Classical spins with Dzyaloshinskii–Moriya, compass and single-ion terms on the 1/5-depleted square lattice, with J₁, D₁, J₁′, K₁′ and A

The infinite 1/5-depleted square lattice consists of the integer points (x, y) with x + 2y not divisible by 5, with metric R² = x² + y². Each site has a classical unit vector S in three dimensions, and each pair of class 1 has the energy J₁ S·S′ + D₁ n·(S×S′) and each pair of class 1′ has the energy J₁′ S·S′ + K₁′(n·S)(n·S′). For the separation (x, y) from S to S′, n is the shortest integer vector along (x, y, 0). Each site adds A S_z².

class | R² | example | pairs per site
1 | 1 | (1,0) to (2,0) | 1
1′ | 1 | (0,1) to (1,1) | 1/2

Bound the ground-state energy per site, E₀, for (J₁, D₁, J₁′, K₁′, A) = (4, 4, −1, −3, 1), (−4, 3, −3, 1, 2), (3, −6, 1, 3, 2) and (−4, 2, 1, −3, −1).

Decimal bounds are rounded outwards (lower ones down, upper ones up). Gaps come from the printed bounds.

The Luttinger–Tisza method relaxes |S| = 1 on every site to ⟨|S|²⟩ = 1 on average. The energy is then a quadratic form in Fourier modes, so E₀ ≥ min λ(k), where λ is the lowest eigenvalue of Λ = ½ Σ M e^(ik·r), summed over the separations r from one sublattice to another, with M the matrix of a bond S·MS′ (and twice the single-ion matrix at r = 0). Here k·r = ux + vy, and the sublattices are those of (0,1), (0,2), (1,0) and (1,1). The nonzero upper entries are
Λ(1x,2x) = Λ(1y,2y) = Λ(1z,2z) = Λ(3x,4x) = Λ(3y,4y) = Λ(3z,4z) = (1/2)J₁ e^(iv)
Λ(1x,2z) = Λ(3x,4z) = −(1/2)D₁ e^(iv)
Λ(1x,3x) = Λ(1y,3y) = Λ(1z,3z) = Λ(2x,4x) = Λ(2y,4y) = Λ(2z,4z) = (1/2)J₁ e^(−iu)
Λ(1x,4x) = (1/2)J₁′ e^(iu) + (1/2)K₁′ e^(iu)
Λ(1y,3z) = Λ(2y,4z) = −(1/2)D₁ e^(−iu)
Λ(1y,4y) = Λ(1z,4z) = (1/2)J₁′ e^(iu)
Λ(1z,1z) = Λ(2z,2z) = Λ(3z,3z) = Λ(4z,4z) = A
Λ(1z,2x) = Λ(3z,4x) = (1/2)D₁ e^(iv)
Λ(1z,3y) = Λ(2z,4y) = (1/2)D₁ e^(−iu)
Λ(2x,3x) = Λ(2z,3z) = (1/2)J₁′ e^(iv)
Λ(2y,3y) = (1/2)J₁′ e^(iv) + (1/2)K₁′ e^(iv)

Symmetric points of the zone are:
k₁ = (0°, 0°)
k₂ = (36°, 72°)
k₃ = (108°, 36°)

For (4, 4, −1, −3, 1), the largest singular value of M is √32 in class 1 and 4 in class 1′, and the single-ion term is at least 0, so term by term E₀ ≥ −√32 − (1/2)·4 ≥ −7.66.
In floating point, λ = −5.8963, −5.6301, −4.8342 at the symmetric points. The least found is −5.8963, at k₁. A grid of N steps along each reciprocal period misses at most B(2π/N)²/8, where B sums bounds on Λ's second derivatives in those phases. With B = 44/25, the grids N = 8, 64, 8192 (refined only where needed, in interval arithmetic) each have the least λ = −5.89629, and so prove E₀ ≥ −6.04, −5.8985, −5.8963, in 0.4 s.
Noncoplanar spins with periods (2,−1), (1,2), pointing along [933,−1597,761] at (1,0); [−1349,1466,179] at (0,1); [−1349,1466,−179] at (1,1); [933,−1597,−761] at (0,2), have energies per site, coupling by coupling, of (−3.599361, −1.130392, −0.423606, −0.819327, 0.076394) and E ≤ −5.8962. So −5.8963 ≤ E₀ ≤ −5.8962. Relative to the size of the upper bound, the gaps were 30% (terms) and 0.0017% (Luttinger–Tisza, all from the grid and rounding).

For (−4, 3, −3, 1, 2), the largest singular value of M is 5 in class 1 and 3 in class 1′, and the single-ion term is at least 0, so term by term E₀ ≥ −5 − (1/2)·3 = −13/2.
Here λ = −5.5151, −4.8787, −3.3795 at the symmetric points. The least found is −5.5151, at k₁. With B = 47/25, the grids N = 8, 64, 8192 each have the least λ = −5.51515, and so prove E₀ ≥ −5.67, −5.5175, −5.5152, in 0.2 s.
Noncoplanar spins with periods (2,−1), (1,2), pointing along [1091,1671,132] at (1,0); [923,1714,−460] at (0,1); [923,1714,460] at (1,1); [1091,1671,−132] at (0,2), have energies (−3.87047, −0.51552, −1.41414, 0.22775, 0.05724) and E ≤ −5.5151. So −5.5152 ≤ E₀ ≤ −5.5151. The gaps were 18% (terms) and 0.0018% (Luttinger–Tisza, all from the grid and rounding).

For (3, −6, 1, 3, 2), the largest singular value of M is √45 in class 1 and 4 in class 1′, and the single-ion term is at least 0, so term by term E₀ ≥ −√45 − (1/2)·4 ≥ −8.71.
Here λ = −5.2120, −5.5567, −5.6397 at the symmetric points. The least found is −5.7099, at k = (69.6°, 43.3°). With B = 49/25, the grids N = 8, 64, 8192 have the least λ = −5.6903, −5.70984, −5.7099, and so prove E₀ ≥ −5.85, −5.7123, −5.7100, in 0.4 s. The eigenvector there would need |S|² = (0.86, 1.14, 1.14, 0.86) on the sublattices.
Noncoplanar spins, optimized in the 20-site cell with periods (4,3), (−3,4) (directions not listed), have energies (−1.981952, −3.104666, −0.427751, −0.704850, 0.536121) and E ≤ −5.6830. So −5.7100 ≤ E₀ ≤ −5.6830. The gaps were 53% (terms) and 0.48% (Luttinger–Tisza).

For (−4, 2, 1, −3, −1), the largest singular value of M is √20 in class 1 and 2 in class 1′, and the single-ion term is at least −1, so term by term E₀ ≥ −√20 − (1/2)·2 − 1 ≥ −6.48.
Here λ = −4.8970, −5.4070, −5.8628 at the symmetric points. The least found is −5.8628, at k₃. With B = 34/25, the grids N = 8, 64, 8192 each have the least λ = −5.8628, and so prove E₀ ≥ −5.97, −5.8645, −5.8629.
Noncoplanar spins, optimized in the 8-site cell with periods (3,1), (−1,3) (directions not listed), have energies (−3.7491, −0.6797, −0.4373, −0.0594, −0.9373) and E ≤ −5.8628. So −5.8629 ≤ E₀ ≤ −5.8628. The gaps were 11% (terms) and 0.0017% (Luttinger–Tisza, all from the grid and rounding).